A gap by homotopy, when a simple bound is too crude: one C=O bond and one lone pair of glyoxylic acid with the three bonds at C2 in one plane

Glyoxylic acid (C₂H₂O₃, SMILES O=CC(=O)O, with its heavy atoms numbered from the left), with the three bonds at C2 in one plane. Bond lengths in Å: O1–C2 1.19. We keep 6 electrons in 5 localized RHF/6-31G orbitals, and freeze the other 32. Filled in the mean field: 1 = σ(O1–C2), 2 = π(O1–C2), 3 = p(O1). Empty: 4 = π*(O1–C2), 5 = σ*(O1–C2).
H = Σ h_pq E_pq + ½ Σ (pq|rs) (E_pq E_rs − δ_qr E_ps), where E_pq = a†_p↑ a_q↑ + a†_p↓ a_q↓. It is defined by these rounded integrals, in millihartree, with h_pq = h_qp and (pq|rs) = (qp|rs) = (rs|pq). Any others are small, and are set to zero.
h11 = −4681, h22 = −3408, h33 = −3688, h44 = −2895, h55 = −2831, h13 = 1, h15 = −514, h24 = −540, h35 = 17
(11|11) = 910, (11|22) = 623, (11|33) = 672, (11|44) = 593, (11|55) = 766, (22|22) = 558, (22|33) = 564, (22|44) = 536, (22|55) = 570, (33|33) = 757, (33|44) = 511, (33|55) = 599, (44|44) = 566, (44|55) = 575, (55|55) = 705
(12|12) = 73, (13|13) = 73, (14|14) = 29, (15|15) = 175, (23|23) = 25, (24|24) = 171, (25|25) = 32, (34|34) = 16, (35|35) = 32, (45|45) = 43
(11|13) = −1, (11|15) = 100, (11|24) = 74, (11|35) = −4, (22|13) = −1, (22|15) = 67, (22|24) = 82, (22|35) = −3, (33|13) = −1, (33|15) = 160, (33|24) = 169, (33|35) = −5, (44|13) = −1, (44|15) = 16, (44|24) = 10, (44|35) = −2, (55|13) = −2, (55|15) = 59, (55|24) = 39, (55|35) = −3
(12|14) = 11, (12|25) = 5, (12|34) = −1, (12|45) = 50, (13|15) = −1, (13|35) = 35, (14|25) = 29, (15|24) = 131, (15|35) = −3, (23|34) = 18, (24|35) = −2, (25|45) = −3, (34|45) = −1

The aim is a proved window on the lowest singlet level of one symmetry, starting from an operator below H whose levels can be written down. The exact low levels and their states were computed first, by diagonalization. No proof relies on them, but they were used to pose the problem, and help to choose the symmetry, where to start, which bounds to try or keep and when to stop. A ket such as |2u2d0⟩ is the normalized, spin-adapted configuration with those occupations n1, n2, …, where u and d are single electrons that raise and lower the running spin by ½ (Condon–Shortley phases, creators in orbital order). Numbers are shown rounded, so 0.00 need not be exactly zero, and bounds are rounded outwards. Any number whose inputs aren't all shown comes from unrounded values, and a list of the lowest or largest may stop within a tie.

Setting up
Every term of H conserves the parity of n2 + n4. E₁ ≤ E₂ ≤ … are the levels of H on the 28 singlet configurations of 6 electrons with n2 + n4 even.
Measure energies from ⟨22200|H|22200⟩ = 2h11 + 2h22 + 2h33 + (11|11) + (22|22) + (33|33) + 4(11|22) + 4(11|33) + 4(22|33) − 2(12|12) − 2(13|13) − 2(23|23) = −2·4681 − 2·3408 − 2·3688 + 910 + 558 + 757 + 4·623 + 4·672 + 4·564 − 2·73 − 2·73 − 2·25 = −14235. The mean field of |22200⟩, F_pq = h_pq + Σ_r n_r [(pq|rr) − ½(pr|rq)], has F11 = −1327, F22 = −574, F33 = −557, F44 = 169 and F55 = 800, with the rest at most 3 in size.
The lowest diagonal energies:
  |22200⟩ at 0
  ⟨2u2d0|H|2u2d0⟩ = F44 − F22 − (22|44) + 2(24|24) = 169 + 574 − 536 + 2·171 = 549 (π → π*)
  ⟨22020|H|22020⟩ = 2F44 − 2F33 + (33|33) + (44|44) − 4(33|44) + 2(34|34) = 2·169 + 2·557 + 757 + 566 − 4·511 + 2·16 = 763 (p(O1)² → π*²)
  |20220⟩ at 808, |22u0d⟩ at 822, |2udud⟩ at 1216.5

A trial state for E₁
Let ψ be the normalized lowest state in a trial space of selected configurations, with the mean μ (an upper bound), the residual r = (H − μ)ψ and the variance σ² = |r|². Select |22200⟩. Then μ = 0.0 and σ² = 120000. Adding a configuration f, with residual r and Δ = H_ff − μ, should lower μ by the second-order gain √(Δ²/4 + r²) − Δ/2 ≈ r²/Δ. Each addition cancels its share of σ², but brings new residuals.
Candidates to add:
  |20220⟩ (π² → π*²): r = 171, Δ = 808, gain 35, share 24%
  |uu2dd⟩ (σ π → π* σ*): r = 177, Δ = 2097.5, gain 15, share 26%
  |ud2ud⟩: r = −160, Δ = 1922.5, gain 13, share 21%
  |02202⟩ (σ² → σ*²): r = 175, Δ = 3155, gain 9.7, share 26%
Add |20220⟩, |ud2ud⟩ and |02202⟩, the best three of these for μ. Then μ = −55.1 and σ² = 16100. Choosing by gain gives μ = −52.2, σ² = 32000. Choosing by share gives μ = −50.5, σ² = 24300. If the first level is E and the second is at least β > μ, then ⟨(H − E)(H − β)⟩ ≥ 0 gives Temple's bound E ≥ μ − σ²/(β − μ), whose last term is the loss.

Dropping every square
For any occupations ν, put ρ_pp = n_p − ν_p and, for p < q, ρ_pq = E_pq + E_qp. With a and b running over these pairs, H = c + Σ u_a ρ_a + W, where W = ½ Σ (a|b) ρ_a ρ_b and u_pq = h_pq + Σ_r [ν_r (pq|rr) − ½(pr|rq)]. Any part of W with a positive definite matrix is a sum of squares and can be dropped, as in Onsager's argument.
Take ν from |22200⟩, so that u_pq = F_pq + ½ Σ_r (ν_r − 1)(pr|rq):
  u11 = −1327 + ½(910 + 73 + 73 − 29 − 175) = −901
  u22 = −574 + ½(73 + 558 + 25 − 171 − 32) = −347.5
  u33 = −557 + ½(73 + 25 + 757 − 16 − 32) = −153.5
  u44 = 169 + ½(29 + 171 + 16 − 566 − 43) = −27.5
  u55 = 800 + ½(175 + 32 + 32 − 43 − 705) = 545.5
  u15 = 0 + ½(100 + 5 + 35 − 59) = 40.5
  u24 = −1 + ½(11 + 82 + 18 − 10 + 3) = 51
  u13 = −2.5, u35 = −2
There W has the mean ½ Σ (pq|pq)⟨ρ_pq²⟩ = 29 + 175 + 171 + 32 + 16 + 32 = 455, so c = −455. The matrix (a|b) is positive definite, by an exact check, so W ≥ 0. That leaves the one-electron operator 2349 + Σ u_pq E_pq. Rotating the orbitals within each symmetry to diagonalize u turns its diagonal into −902.1, −355.4, −153.5, −19.6 and 546.6. The lowest fillings in this sector:
  22200, one singlet: 2349 − 2·902.14 − 2·355.4 − 2·153.5 = −473.1
  22020, one singlet: −473.1 + 2·153.5 − 2·19.6 = −205.3
  21210, one singlet: −473.1 + 355.4 − 19.6 = −137.3
  20220, one singlet: −473.1 + 2·355.43 − 2·19.6 = 198.6
  22101, one singlet: −473.141 + 153.498 + 546.639 = 226.996
  12120, one singlet: −473.1 + 902.1 + 153.5 − 2·19.57 = 543.4
  21111, two singlets: −473.14 + 355.43 + 153.5 − 19.57 + 546.64 = 562.9
So E₁ ≥ −474, E₂ ≥ −206, E₅ ≥ 226 and E₆ ≥ 543. With β = −206, which isn't above μ, there's no bound yet.

Putting the squares back gradually
Call that one-electron operator B. As V = H − B ≥ 0, every level of H(s) = B + sV rises with s. So start from a level of B that is high enough, and raise s, so that the level below rises towards it. A lower bound on that level there holds for all larger s, which leaves one level fewer to follow (Goerisch's and Plum's homotopy).
The eigenvalues θ₁ ≤ θ₂ ≤ … of H in a trial space of selected configurations (Ritz values) bound the levels from above. Their unit vectors φ_k, with the largest coefficient positive, have residuals r_k = (H − θ_k)φ_k outside that space. Lehmann's bound is Temple's for m states at once. If level m + 1 is at least β > θ_m, then levels 1 to m are at least the eigenvalues, in order, of the matrix L_kl = θ_k δ_kl − r_k·r_l/√((β − θ_k)(β − θ_l)). For every s, select the 16 configurations with at most two electrons moved from |22200⟩. Each bound is L's top eigenvalue. At each stage, scan all the remaining s up to 1, in steps of 0.02, and take the one with the highest bound plus 15s, which favours long steps. The rows show that s, up to two others near it and the one nearest the estimate. The homotopy was run from each of B's levels 3 to 8, in each of two trial spaces. The run below was picked, among those of at most four stages that raise s at least twice, for a wide gap at a low cost.
At s = 0, θ₅ = 227 belongs to 0.98|22u0d⟩ + 0.18|2uudd⟩ + …, in which ⟨V⟩ = 701. So it should reach β = 543 near s = 316/701 = 0.45. From the scan:
  s = 0.34: θ₅ = 439.8, L55 = 439.804 − 6559/103.2 = 376.25, level 5 ≥ 376
  s = 0.42: θ₅ = 483.8, L55 = 483.816 − 9154/59.184 = 329.15, the other entries lift the top eigenvalue to 394.2, level 5 ≥ 394
  s = 0.44: θ₅ = 494.6, L55 = 494.56 − 9800/48.44 = 292.25, the other entries lift the top eigenvalue to 392.7, level 5 ≥ 392
  s = 0.46: θ₅ = 505.2, L55 = 505.215 − 10440/37.785 = 228.9, the other entries lift the top eigenvalue to 386.3, level 5 ≥ 386
Take s = 0.42, so E₅ ≥ 394. There θ₄ = 444.1 leaves no room for another step, but the same matrix gives E₄ ≥ 329.
At s = 0.42, θ₃ = 203 belongs to 0.98|22020⟩ − 0.18|2u2d0⟩ + …, in which ⟨V⟩ = 955. So it should reach β = 329 near s = 0.42 + 126/955 = 0.55. From the scan:
  s = 0.42: θ₃ = 203.3, L33 = 203.3 − 18980/125.7 = 52.3, the other entries lift the top eigenvalue to 77.5, level 3 ≥ 77
  s = 0.44: θ₃ = 222.4, L33 = 222.37 − 21498/106.63 = 20.8, the other entries lift the top eigenvalue to 77.5, level 3 ≥ 77
  s = 0.56: θ₃ = 336.8, too far
Take s = 0.44, so E₃ ≥ 77. There θ₂ = 159.8 leaves no room for another step, but the same matrix gives E₂ ≥ 18.

Closing the window on E₁
With β = 18, E₁ ≥ −55.1 − 16070/73.1 = −275. From here, aim for a window of at most 2 on E₁.

Improving the trial state for E₁
The largest |r| are 99 on |uu2dd⟩, 54 on |00222⟩ and 30 on |u022d⟩. Totals above each cut:
  above 30: three configurations, gain 5.6, share 85%
  above 20: six configurations, gain 7.1, share 96%
  above 10: eight configurations, gain 7.4, share 99%
  above 5: 11 configurations, gain 7.4, share 99.8%
This step's goal is to bring the window on E₁ below 1.8. Of the cuts on |r| that were tried (50, 30, 20, 10 and 5), take the highest that meets the goal. Add all above 5, and then any whose new residuals are above it, which takes the trial space from four to 17 configurations. Then μ = −63.10 and σ² = 35.5. So E₁ ≥ −63.10 − 35.5/81.1 = −63.54.

Result
So E₁ lies in [−63.54, −63.1], a window of 0.44. Diagonalization gives E₁ = −63.119 and E₂ = 463 (computed).

A second case: 6 electrons in 5 orbitals of glyoxylic acid with its O5–H7 bond stretched to 1.10 Å

Glyoxylic acid (C₂H₂O₃, SMILES O=CC(=O)O, with its heavy atoms numbered from the left), with its O5–H7 bond stretched from 0.97 to 1.10 Å. Bond lengths in Å: C3–O4 1.20. We keep 6 electrons in 5 localized RHF/6-31G* orbitals, and freeze the other 32. Filled in the mean field: 1 = p(O5), 2 = π(C3–O4), 3 = σ(O5–H7). Empty: 4 = σ*(O5–H7), 5 = π*(C3–O4).
Now H has these integrals:
h11 = −3009, h22 = −2205, h33 = −3369, h44 = −2249, h55 = −1978, h12 = −53, h15 = 210, h25 = −79, h34 = −430
(11|11) = 716, (11|22) = 273, (11|33) = 607, (11|44) = 508, (11|55) = 377, (22|22) = 608, (22|33) = 249, (22|44) = 230, (22|55) = 508, (33|33) = 791, (33|44) = 668, (33|55) = 321, (44|44) = 656, (44|55) = 284, (55|55) = 548
(12|12) = 8, (13|13) = 48, (14|14) = 20, (15|15) = 56, (25|25) = 138, (34|34) = 179, (35|35) = 6, (45|45) = 3
(11|15) = −114, (11|25) = 56, (11|34) = 163, (22|12) = −15, (22|15) = 59, (22|25) = −99, (22|34) = 16, (33|12) = −3, (33|15) = −100, (33|25) = 37, (33|34) = 97, (44|12) = −3, (44|15) = −78, (44|25) = 27, (44|34) = 3, (55|12) = 10, (55|15) = 46, (55|25) = 21, (55|34) = 50
(12|15) = 7, (12|25) = 30, (12|34) = −2, (13|14) = 25, (13|23) = −2, (13|24) = −2, (13|35) = −16, (13|45) = −10, (14|23) = −1, (14|24) = −1, (14|35) = −9, (14|45) = −7, (15|25) = −2, (15|34) = −43, (23|35) = 1, (23|45) = 1, (24|35) = 1, (25|34) = 16, (35|45) = 4

The aim is a proved window on the lowest singlet level of one symmetry, starting from an operator below H whose levels can be written down. Again the exact levels and states were used to pose the problem, and help to choose the symmetry, where to start, which bounds to try or keep and when to stop.

Setting up
Every term of H conserves the parity of n3 + n4. E₁ ≤ E₂ ≤ … are the levels of H on the 28 singlet configurations of 6 electrons with n3 + n4 even.
Measure energies from ⟨22200|H|22200⟩ = 2h11 + 2h22 + 2h33 + (11|11) + (22|22) + (33|33) + 4(11|22) + 4(11|33) + 4(22|33) − 2(12|12) − 2(13|13) = −2·3009 − 2·2205 − 2·3369 + 716 + 608 + 791 + 4·273 + 4·607 + 4·249 − 2·8 − 2·48 = −10647. The mean field of |22200⟩ has F11 = −589, F22 = −561, F33 = −914, F44 = 364, F55 = 234 and F12 = −72.
The lowest diagonal energies:
  |22200⟩ at 0
  ⟨u220d|H|u220d⟩ = F55 − F11 − (11|55) + 2(15|15) = 234 + 589 − 377 + 2·56 = 558 (p(O5) → π*)
  ⟨2u20d|H|2u20d⟩ = F55 − F22 − (22|55) + 2(25|25) = 234 + 561 − 508 + 2·138 = 563 (π → π*)
  |ud202⟩ at 871

A trial state for E₁
Select |22200⟩. Then μ = 0.0 and σ² = 61800.
Candidates to add:
  |22020⟩ (σ² → σ*²): r = 179, Δ = 1689, gain 19, share 52%
  |20202⟩ (π² → π*²): r = 138, Δ = 990, gain 19, share 31%
  |u2udd⟩: r = −59, Δ = 1458.5, gain 2.4, share 6%
  |u2dud⟩: r = 52, Δ = 1299.5, gain 2.1, share 4%
Add |22020⟩ and |20202⟩, the best two of these for μ. Then μ = −37.1 and σ² = 11100.

Dropping every square
Take ν from |22200⟩, so that u_pq = F_pq + ½ Σ_r (ν_r − 1)(pr|rq):
  u11 = −589 + ½(716 + 8 + 48 − 20 − 56) = −241
  u22 = −561 + ½(8 + 608 − 138) = −322
  u33 = −914 + ½(48 + 791 − 179 − 6) = −587
  u44 = 364 + ½(20 + 179 − 656 − 3) = 134
  u55 = 234 + ½(56 + 138 + 6 − 3 − 548) = 58.5
  u15 = 0 + ½(−114 + 30 − 16 + 7 − 46) = −69.5
  u25 = 0 + ½(7 − 99 + 1 − 21) = −56
  u34 = 0 + ½(25 + 97 − 3 − 4) = 57.5
  u12 = −79
There W has the mean ½ Σ (pq|pq)⟨ρ_pq²⟩ = 20 + 56 + 138 + 179 + 6 = 399, so c = −399. The rounded matrix (a|b) is positive definite, by an exact check, once 1 is added to each (pq|pq) with p < q. As ρ_pq² ≤ 4, this shows that W ≥ −½·1·4·10 = −20. That leaves the one-electron operator 1881 + Σ u_pq E_pq. Rotating the orbitals within each symmetry to diagonalize u turns its diagonal into −195.8, −386.3, −591.6, 138.6 and 77.6. The lowest fillings in this sector:
  22200, one singlet: 1881 − 2·195.8 − 2·386.3 − 2·591.56 = −466.3
  12201, one singlet: −466.3 + 195.8 + 77.6 = −192.9
  21201, one singlet: −466.3 + 386.3 + 77.6 = −2.4
  02202, one singlet: −466.3 + 2·195.8 + 2·77.6 = 80.5
  02220, one singlet: −466.3 + 2·195.8 + 2·138.56 = 202.4
  22110, one singlet: −466.34 + 591.56 + 138.6 = 263.8
So E₁ ≥ −467, E₂ ≥ −193, E₄ ≥ 80 and E₅ ≥ 202. With β = −193, which isn't above μ, there's no bound yet.

Putting the squares back gradually
For every s, select the 24 configurations with at most three electrons moved from |22200⟩. The homotopy was run from each of B's levels 3 to 8, in each of two trial spaces. The run below was picked, among those of at most four stages that raise s at least twice, for a wide gap at a low cost. A run with more stages reached β = 165 (computed).
At s = 0, θ₄ = 81 belongs to 0.67|02202⟩ + 0.65|ud202⟩ + …, in which ⟨V⟩ = 1029. So it should reach β = 202 near s = 121/1029 = 0.12. From the scan:
  s = 0.06: θ₄ = 142.5, L44 = 142.5 − 29.2/59.5 = 142.0, level 4 ≥ 142
  s = 0.1: θ₄ = 183.3, L44 = 183.3 − 192/18.7 = 173.0, level 4 ≥ 173
  s = 0.12: θ₄ = 203.3, too far
  s = 0.14: θ₄ = 223.0, too far
Take s = 0.1, so E₄ ≥ 173.
At s = 0.1, θ₃ = 60 belongs to 0.76|2u20d⟩ + 0.53|u220d⟩ + …, in which ⟨V⟩ = 599. So it should reach β = 173 near s = 0.1 + 113/599 = 0.29. From the scan:
  s = 0.14: θ₃ = 83.6, L33 = 83.6 − 66.6/89.4 = 82.9, level 3 ≥ 82
  s = 0.2: θ₃ = 118.4, L33 = 118.4 − 163/54.6 = 115.4, level 3 ≥ 115
  s = 0.26: θ₃ = 152.5, L33 = 152.49 − 298/20.5 = 137.95, level 3 ≥ 137
  s = 0.28: θ₃ = 163.7, L33 = 163.696 − 351.2/9.304 = 125.95, level 3 ≥ 125
Take s = 0.26, so E₃ ≥ 137.
At s = 0.26, θ₂ = 4 belongs to 0.80|u220d⟩ − 0.59|2u20d⟩ + …, in which ⟨V⟩ = 664. So it should reach β = 137 near s = 0.26 + 133/664 = 0.46. From the scan:
  s = 0.38: θ₂ = 79.8, L22 = 79.8 − 51.9/57.2 = 78.9, level 2 ≥ 78
  s = 0.44: θ₂ = 115.6, L22 = 115.64 − 142/21.36 = 108.99, level 2 ≥ 108
  s = 0.46: θ₂ = 127.3, L22 = 127.28 − 185/9.72 = 108.2, level 2 ≥ 108
Take s = 0.44, so E₂ ≥ 108.

Closing the window on E₁
With β = 108, E₁ ≥ −37.1 − 11100/145 = −114. From here, aim for a window of at most 2 on E₁.

Improving the trial state for E₁
The largest |r| are 54 on |02202⟩, 50 on |u2udd⟩ and 49 on |u2dud⟩. Totals above each cut:
  above 50: two configurations, gain 3.6, share 49%
  above 30: four configurations, gain 5.9, share 84%
  above 10: 10 configurations, gain 7.6, share 98%
  above 5: 15 configurations, gain 7.8, share 99.8%
This step's goal is to bring the window on E₁ below 1.8. Of the cuts on |r| that were tried (50, 30, 20 and 10), take the highest that meets the goal. Add all above 10, and then any whose new residuals are above it, which takes the trial space from three to 18 configurations. Then μ = −44.93 and σ² = 124. So E₁ ≥ −44.929 − 124.3/153 = −45.75.

Result
So E₁ lies in [−45.75, −44.92], a window of 0.83. Diagonalization gives E₁ = −45.005 and E₂ = 403 (computed).